Bottom of the lowest band, from local energies, in a square lattice with plane group p4

A particle in the infinite continuum has H = −∇² + V, where

V = 2.5 C₁ + C₂
C₁ = cos x cos y
C₂ = cos(2x − y) + cos(x + 2y)

Lengths are in units of a/2π and energies of (2πħ/a)²/2m, for a square of side a. Reciprocal vectors G = (h, j) have integer entries, and |G|² = h² + j². Bound the least energy E₀, which is measured from V's mean.

Bounds are rounded outwards (lower ones down, upper ones up). Percentages come from the printed numbers.

Term by term V ≥ −(2.5×1 + 1×2) = −4.5, and subdividing the cell proves V ≥ v = −3.04. To improve on E₀ ≥ −3.04, write H = (∇ + ∇S)†·(∇ + ∇S) + ε, with S real and periodic. Here ε = V + ∇²S − |∇S|² is the local energy of exp(−S). The first term is nonnegative and annihilates exp(−S), so min ε ≤ E₀ ≤ max ε (Barta).

Build S from C₁ and C₂. Each symmetrized wave C below has −∇²C = tC, so its coefficient in ∇Cᵢ·∇Cⱼ is that in CᵢCⱼ times (tᵢ + tⱼ − t)/2.

wave | t | size at most
C₁ | 2 | 1
C₂ | 5 | 2
C₃ = cos x + cos y | 1 | 2
C₄ = cos 2x + cos 2y | 4 | 2
C₅ = cos(2x + y) + cos(x − 2y) | 5 | 2
C₆ = cos 2x cos 2y | 8 | 1
C₇ = cos 3x + cos 3y | 9 | 2
C₈ = cos(3x + y) + cos(x − 3y) | 10 | 2
C₉ = cos(3x − 2y) + cos(2x + 3y) | 13 | 2
C₁₀ = cos(4x − 2y) + cos(2x + 4y) | 20 | 2

C₁² = 1/4 + (1/4) C₄ + (1/4) C₆, so |∇C₁|² = 1/2 − (1/2) C₆
C₁C₂ = (1/4) C₃ + (1/4) C₅ + (1/4) C₇ + (1/4) C₉, so ∇C₁·∇C₂ = (3/4) C₃ + (1/4) C₅ − (1/4) C₇ − (3/4) C₉
C₂² = 1 + C₈ + (1/2) C₁₀, so |∇C₂|² = 5 − (5/2) C₁₀

For S = s₁C₁ + s₂C₂, ε has mean −0.5 s₁² − 5 s₂², and its terms include C₁ times 2.5 − 2 s₁ and C₂ times 1 − 5 s₂.

The coefficients 1.25 and 0.2 would make ∇²S cancel V. Tuned for a term-by-term estimate, S = 0.2 C₁ + 0.2 C₂ gives
ε = −0.22 + 2.1 C₁ − 0.06 C₃ − 0.02 C₅ + 0.02 C₆ + 0.02 C₇ + 0.06 C₉ + 0.1 C₁₀.
The waves add up to at most 2.6400 in size, so E₀ ≥ −2.860.

Tuned for the true minimum, S = 0.71 C₁ + 0.15 C₂ gives
ε = −0.36455 + 1.08 C₁ + 0.25 C₂ − 0.15975 C₃ − 0.05325 C₅ + 0.25205 C₆ + 0.05325 C₇ + 0.15975 C₉ + 0.05625 C₁₀.
Subdivision proves −1.233 ≤ ε ≤ 1.59 everywhere.

Since min ε is concave in S, it can be maximized numerically, and then proved by subdivision. The listed waves join S in order of their terms' sizes in the last ε above. The shortfall is measured from the upper end of −0.86072 ≤ E₀ ≤ −0.86071, which Ritz's method and a Schur complement give in 448 fully symmetric functions (the ground state is positive, so it has that symmetry).

waves in S | rounded coefficients of C₁, C₂ | E₀ ≥ | relative shortfall | time
C₁ and C₂ | 0.71, 0.15 | −1.230 | 43% | 24 ms
+ C₃, C₉ | 0.81, 0.17 | −1.194 | 39% | 45 ms
+ C₅, C₆, C₁₀ | 0.94, 0.17 | −0.984 | 14% | 66 ms
+ C₄, C₇, C₈ | 1.0, 0.17 | −0.961 | 12% | 0.1 s
+ 10 more from the previous row's ε | 1.1, 0.17 | −0.890 | 3.4% | 0.2 s
+ 20 more from the previous row's ε | 1.1, 0.17 | −0.8645 | 0.44% | 1.3 s

The dual of the first row minimizes the energy over densities subject only to the uncertainty relation ⟨−∇²⟩ ≥ ⟨C₁⟩²/⟨1/2 − (1/2) C₆⟩ and those for other mixtures of C₁ and C₂. These means are uncertified:

mean of | relaxed density | ground state
C₁ | −0.51 | −0.46
C₂ | −0.51 | −0.36
−∇² | 0.55 | 0.65

Second-order perturbation theory gives −2.5²×(1/4)/2 − 1²×1/5 ≈ −0.9813, which is provably too low, by about 14% of |E₀|.